Exactly solvable pieces for the mixed-spin (3/2, 1/2) Heisenberg model on a modulated triangular lattice, J = (1, 2/3, 3/4)

Spins 3/2 (A sites) and 1/2 (B sites) sit on an infinite triangular lattice with a periodic pattern of couplings. Its 2D cell has four sites (A1 to A3, B), and A2(1,−1) is A2 shifted by (1,−1) cells. Each cell's twelve bonds form three symmetry classes:
class 1, J₁ = 1: A1–A2, A1–A3, A2–A3 (making triangles)
class 2, J₂ = 2/3: A1–A2(1,−1), A1–A3(1,0), A2–A3(0,1) (making triangles)
class 3, J₃ = 3/4: A1–B, A1–B(0,−1), A2–B, A2–B(−1,0), A3–B(−1,0), A3–B(0,−1) (making a connected net)
H = Σ J Sᵢ·Sⱼ counts each bond once, with ħ = 1. Bound the ground-state energy per site, e.

Decimal bounds are rounded outwards (lower ones down, upper ones up). Gaps and percentages come from the printed numbers.

Let cₖ be the mean of ⟨S·S⟩ over class k. The classes have 3/4, 3/4 and 3/2 bonds per site, so e = (3/4)c₁ + (1/2)c₂ + (9/8)c₃. An operator inequality on a small piece, averaged over its symmetry copies, constrains c₁, c₂ and c₃ in any state. Minimizing e under such constraints gives a lower bound. A piece's sites are numbered as listed, and a sum of spins shares its letter with its quantum number.

Single bonds allow −15/4 ≤ c₁, c₂ ≤ 9/4 for spins 3/2 and 3/2 and −5/4 ≤ c₃ ≤ 3/4 for spins 1/2 and 3/2, so e ≥ −195/32, with the optimum c = (−15/4, −15/4, −5/4).

Stars.
(a) On the four-arm star {A1, B, B(0,−1), A2, A3}, K = S₂+S₃+S₄+S₅ and T = S₁+K give S₁·K = (1/2)T(T+1) − (1/2)K(K+1) − 15/8, with minimum −15/2 at (K, T) = (4, 5/2) (next −6 at (3, 3/2), then −9/2 at (2, 1/2)). Its bonds 1–4, 1–5 (class 1) and 1–2, 1–3 (class 3) give 2c₁ + 2c₃ ≥ −15/2, which the last optimum's −10 violates.
(b) On the six-arm star {B, A1, A2, A1(0,1), A2(1,0), A3(1,0), A3(0,1)}, K = S₂+…+S₇ and T = S₁+K give S₁·K = (1/2)T(T+1) − (1/2)K(K+1) − 3/8, with minimum −5 at (K, T) = (9, 17/2) (next −9/2 at (8, 15/2), then −4 at (7, 13/2)). Its six bonds of class 3 give 6c₃ ≥ −5, which the last optimum's −15/2 violates.
(c) On the six-arm star {A1, B, B(0,−1), A2, A3, A3(1,0), A2(1,−1)}, K = S₂+…+S₇ and T = S₁+K give S₁·K = (1/2)T(T+1) − (1/2)K(K+1) − 15/8, with minimum −12 at (K, T) = (7, 11/2) (next −21/2 at (6, 9/2), then −9 at (5, 7/2)). Its bonds 1–4, 1–5 (class 1), 1–6, 1–7 (class 2) and 1–2, 1–3 (class 3) give 2c₁ + 2c₂ + 2c₃ ≥ −12, which the last optimum's −35/2 violates.
By (a), (b) and (c), e = (1/8)(2c₁ + 2c₃) + (1/16)(6c₃) + (1/4)(2c₁ + 2c₂ + 2c₃) ≥ −15/16 − 5/16 − 3 = −17/4, now at c = (−35/12, −9/4, −5/6).

Simplices.
(d) On the triangle {A1, A3(1,0), A2(1,−1)}, T = S₁+S₂+S₃ gives S₁·S₂ + S₁·S₃ + S₂·S₃ = (1/2)T(T+1) − 45/8, with minimum −21/4 at T = 1/2 (next −15/4 at 3/2, then −5/4 at 5/2). Its three bonds of class 2 give 3c₂ ≥ −21/4, which the last optimum's −27/4 violates.
(e) The triangle {A1, A2, A3} has the levels of (d). Its three bonds of class 1 give 3c₁ ≥ −21/4, which the last optimum's −35/4 violates.
By (b), (d) and (e), e = (3/16)(6c₃) + (1/6)(3c₂) + (1/4)(3c₁) ≥ −15/16 − 7/8 − 21/16 = −25/8, now at c = (−7/4, −7/4, −5/6).

Complete multipartite pieces gain nothing, as c = (−7/4, −7/4, −5/6) still satisfies all 3 inequalities kept for these pieces, which aren't listed here.

Pieces with weighted inner bonds.
(f) On the bow tie {A1, A2, A3, A3(1,0), A2(1,−1)}, K = S₂+S₃, L = S₄+S₅, M = K+L and T = S₁+M give 4S₁·M + 3S₄·S₅ + 3S₂·S₃ = 2T(T+1) − 2M(M+1) + (3/2)L(L+1) + (3/2)K(K+1) − 30, with minimum −69/2 at (K, L, M, T) = (1, 1, 2, 1/2), (1, 2, 3, 3/2) and (2, 2, 4, 5/2) (next −63/2), up to swapping like groups of sites. Its bonds 1–2, 1–3, 2–3 (class 1) and 1–4, 1–5, 4–5 (class 2), counted with their weights, give 11c₁ + 11c₂ ≥ −69/2, which the last optimum's −77/2 violates.
(g) On the three-triangle windmill {B, A1, A2, A1(0,1), A3(0,1), A2(1,0), A3(1,0)}, K = S₂+S₃, L = S₄+S₅, M = S₆+S₇, N = K+L+M and T = S₁+N give 4S₁·N + S₆·S₇ + S₄·S₅ + S₂·S₃ = 2T(T+1) − 2N(N+1) + (1/2)M(M+1) + (1/2)L(L+1) + (1/2)K(K+1) − 51/4, with minimum −65/4 at (K, L, M, N, T) = (1, 1, 1, 3, 5/2), (1, 1, 2, 4, 7/2), (1, 2, 2, 5, 9/2) and (2, 2, 2, 6, 11/2) (next −61/4), up to swapping like groups of sites. Its bonds 2–3, 4–5, 6–7 (class 1) and 1–2, 1–3, 1–4, 1–5, 1–6, 1–7 (class 3), counted with their weights, give 3c₁ + 24c₃ ≥ −65/4, which the last optimum's −101/4 violates.
By (e), (f) and (g), e = (7/192)(3c₁) + (1/22)(11c₁ + 11c₂) + (3/64)(3c₁ + 24c₃) ≥ −49/256 − 69/44 − 195/256 = −1775/704, now at c = (−7/4, −61/44, −11/24).

Trial states give upper bounds.
Point the spins in a plane, with A1 at 0°, A2 at 120°, A3 at 240°, B at 240°, and turn them by 240° and 120° per cell along the two axes. Then c₁ = (9/4)cos 120°, c₂ = (9/4)cos 120° and c₃ = (3/4)cos 120°, so e ≤ −117/64 < −1.8281.
Put A3 and B down and A1 and A2 up in every cell. Then 2 of 3, 2 of 3 and 4 of 6 bonds are antiparallel, so c = (−3/4, −3/4, −1/4) and e ≤ −39/32 = −1.21875.
On each antiparallel bond, with i up and j down, now apply exp(−2iθ SˣᵢSʸⱼ), and write s = sin θ, u = cos θ. These gates commute, and a partner of spin S shortens a site's mean spin by u^(2S). Summing 2S over a site's partners gives m = 8 (A1, A2) and 12 (A3, B). With g = uᵐ⁻¹, a gated bond's ⟨S·S⟩ is multiplied by gᵢgⱼ + s(gᵢ + gⱼ), and any other's by u^(2S) for each partner that its ends don't share:
  c₁ = (3/4)u⁸ − (3/2)u¹⁸ − (3/2)su⁷ − (3/2)su¹¹
  c₂ = (3/4)u⁸ − (3/2)u¹⁸ − (3/2)su⁷ − (3/2)su¹¹
  c₃ = (1/4)u¹² − (1/2)u¹⁸ − (1/2)su⁷ − (1/2)su¹¹
At s = 0.14, c ≈ (−0.9466, −0.9466, −0.3245) and e ≤ −1.5483.
Or isolate the triangle {A1, A2, A3}, the two-arm star {A1(0,1), B, B(0,1)} and the bond {A2(0,1), A3(0,1)}, repeated by (1,0) and (1,−2). Rotation-averaged ground states make all other bonds vanish. On {A1, A2, A3}, the levels are those of (d). On {A1(0,1), B, B(0,1)}, K = S₂+S₃ and T = S₁+K give (3/4)S₁·K = (3/8)T(T+1) − (3/8)K(K+1) − 45/32, with minimum −15/8 at (K, T) = (1, 1/2). So e ≤ (−21/4 − 15/8 − 15/4)/8 = −87/64 < −1.3593.

Each row keeps the pieces above it, except in the last column. Gaps run from the exact fractions above to the −117/64 of the coplanar state, relative to its magnitude.
pieces added | inequalities kept for these pieces (the strongest for each left side) | e ≥ | gap | e ≥ from these and single bonds
single bonds | 6 | −6.0938 | 233% | −6.0938
stars | 16 | −4.2500 | 132% | −4.2500
simplices | 4 | −3.1250 | 71% | −3.3125
complete multipartite pieces | 3 | −3.1250 | 71% | −4.9688
pieces with weighted inner bonds | 221 | −2.5214 | 38% | −2.5242
The last column also rests on:
  c₁ + 2c₃ ≥ −15/4, from equal weights on the triangle {B, A1, A2}
  2c₁ + 2c₃ ≥ −8, from equal weights on the square {B, A3, A1, A2} (opposite corners first)
  c₁ + c₂ + 2c₃ ≥ −8, from equal weights on the square {B, A1, A2, A3(1,0)} (opposite corners first)
  7c₁ + 4c₃ ≥ −57/4, from weights 3 (3–4) and 2 (1–3, 1–4, 2–3, 2–4) on the braced square {B, A3, A1, A2}
  for simplices, e = (1/6)(3c₂) + (1/16)(3c₁) + (9/16)(c₁ + 2c₃) ≥ −7/8 − 21/64 − 135/64 = −53/16
  for complete multipartite pieces, e = (1/8)c₂ + (3/16)(2c₁ + 2c₃) + (3/8)(c₁ + c₂ + 2c₃) ≥ −15/32 − 3/2 − 3 = −159/32
  for pieces with weighted inner bonds, e = (7/416)(7c₁ + 4c₃) + (1/22)(11c₁ + 11c₂) + (55/1248)(3c₁ + 24c₃) ≥ −399/1664 − 69/44 − 275/384 = −34651/13728
Of the inequalities kept in all rows together, 233 aren't printed above, as no bound in the table needs them.

So −2.5214 ≤ e ≤ −1.8281. The coplanar state, with c = (−9/8, −9/8, −3/8), leaves slack 15/8 in (e), 39/4 in (f) and 31/8 in (g). Multiplied by 7/192, 1/22 and 3/64, that is 10%, 64% and 26% of the gap of 61/88. With e ≤ −117/64, single bonds and the lettered inequalities force −1.750 ≤ c₁ ≤ −0.314; −1.750 ≤ c₂ ≤ 0.000; −0.638 ≤ c₃ ≤ 0.158.

Varying J₂ alone also uses:
  3c₂ + 24c₃ ≥ −65/4, from weights 4 (1–2, 1–3, 1–4, 1–5, 1–6, 1–7) and 1 (2–3, 4–5, 6–7) on the three-triangle windmill {B, A1, A3(1,0), A2, A3(0,1), A1(0,1), A2(1,0)}
The bound is then a broken line:
J₂ | optimal c | e ≥
0 to 13/16 | (−7/4, −61/44, −11/24) | −117/64 − (183/176)J₂
13/16 to 19/16 | (−69/44, −69/44, −127/264) | −1209/704 − (207/176)J₂
19/16 to 2 | (−61/44, −7/4, −11/24) | −1095/704 − (21/16)J₂